Completing the square for H₄³⁺ as a fork

Nucleus 1 (charge 1) is at (0,0,0); nuclei 2,3 (charge 1) are at height z = 2.5, 1.25 from the z axis, at azimuths 0° and 180°; nucleus 4 (charge 1) is at (0,0,−2.5). They are held fixed. An electron in ℝ³, at distances r₁, …, r₄ from them, has H = −½Δ − 1/r₁ − 1/r₂ − 1/r₃ − 1/r₄ in atomic units. We bound its ground energy E from below by an inequality that holds point by point.

Bounds are rounded outwards (lower ones down, upper ones up). Gaps, and the percentages of them closed, come from the printed numbers.

For any real vector field F, ‖∇ψ + Fψ‖² ≥ 0 shows that E is at least the infimum of W = V + ½div F − ½|F|², V being H's potential. With unit vectors uᵢ pointing away from the nuclei, div uᵢ = 2/rᵢ. So F = u₁ + u₂ + u₃ + u₄ cancels V exactly, but reaches |F| = 4 far away and proves only E ≥ −8.

The point group C₂v makes the sites within {2,3} equivalent. The distances are
site | to 1 | to 2 | to 3 | to 4
1 | 0 | 2.80 | 2.80 | 2.5
2 | 2.80 | 0 | 2.5 | 5.15
4 | 2.5 | 5.15 | 5.15 | 0

Keep those cusps but let F = Σ fᵢuᵢ weaken with tᵢ = rᵢ/(rᵢ + 3). Then V + ½div F = Σ [(fᵢ − Zᵢ)/rᵢ + ½uᵢ·∇fᵢ], Zᵢ being the charges. Tuning the coefficients, and then searching among round ones nearby, gives
f₁ = 1 − 0.5t₁ + 0.5t₁² + 3t₁(t₂+t₃),
f₂ = 1 − 2.5t₂ − 3.5t₂² + 1.5t₂t₁ + t₂t₃ + 1.5t₂t₄,
f₄ = 1 − 2t₄ − 3.5t₄² + 2t₄t₁ − 0.5t₄(t₂+t₃),
and the others by symmetry. Far away every t is 1, so Σ fᵢ = 7 + 2×(−1) + (−3.5) = 1.5 and W = −1.125. At some nearer points, in floating point, with W from the two rounded columns before it:
point | all tᵢ | all fᵢ | V + ½div F | ½F² | W
centroid | 0.17 0.43 0.43 0.51 | 1.37 −0.09 −0.09 −0.97 | −1.470 | 0.153 | −1.623
midway 2–3 | 0.45 0.29 0.29 0.63 | 1.68 0.52 0.52 −1.23 | −1.412 | 0.099 | −1.511
midway 1–4 | 0.29 0.57 0.57 0.29 | 1.90 −0.73 −0.73 0.11 | −1.204 | 0.082 | −1.286
midway 1–2 | 0.32 0.32 0.43 0.56 | 1.60 0.41 −0.02 −1.06 | −1.483 | 0.061 | −1.544
midway 2–4 | 0.17 0.46 0.51 0.46 | 1.43 −0.23 −0.47 −0.74 | −1.232 | 0.537 | −1.769
At a nucleus W stays finite, but can depend on the direction of approach: −1.81 ± 0.03 at 1, −1.59 ± 0.13 at 2 and −1.52 ± 0.07 at 4. The lowest value that a search finds is −1.851, at the distances 3.2, 0.79, 2.8, 5.5 from the nuclei. Points prove nothing between them, so interval arithmetic covers space, up to symmetry, with about 70000 boxes, and proves W ≥ −1.86 in all of them and beyond. Hence E ≥ −1.86.

W is concave in the coefficients, so tuning them is a convex problem. The proved floors below come from unrounded coefficients, tuned with a penalty on their size and a margin far away to spare boxes; the last column is the optimum without those, on sample points and uncertified. If ten million boxes give no proof, the penalty is raised, and the table counts only the last try. Gaps are measured from the top of −1.6911 ≤ E ≤ −1.6878, which 15 Sturmian shells give in 4.4 s.
terms in fᵢ | coefficients | E ≥ | gap/(−E) | boxes | time | optimum
tᵢ | 3 | −2.69 | 59% | 3000 | 1.0 s | −2.67
up to tᵢ² | 6 | −2.27 | 34% | 100000 | 0.5 s | −2.25
up to tᵢ⁴ | 12 | −1.96 | 16% | 50000 | 0.6 s | −1.92
up to tᵢ², tᵢtⱼ | 13 | −1.777 | 5.3% | 700000 | 3.9 s | −1.774
up to tᵢ³, tᵢtⱼ | 16 | −1.755 | 4.0% | 3000000 | 12 s | −1.753
up to tᵢ⁴, tᵢtⱼ, tᵢ²tⱼ, tᵢtⱼ² | 33 | −1.718 | 1.8% | 3000000 | 11 s | −1.709

From the optimum −2.25, two more powers of tᵢ close 59% of the gap, and the products tᵢtⱼ instead close 85%. Leaving out one product and its symmetric partners lowers the optimum −1.774 to −1.848 for t₁t₂ (2.80 apart) and −1.818 for t₁t₄ (2.5 apart), but widens the fourth row's optimal gap by under a fifth for t₂t₃ (2.5 apart) or t₂t₄ (5.15 apart).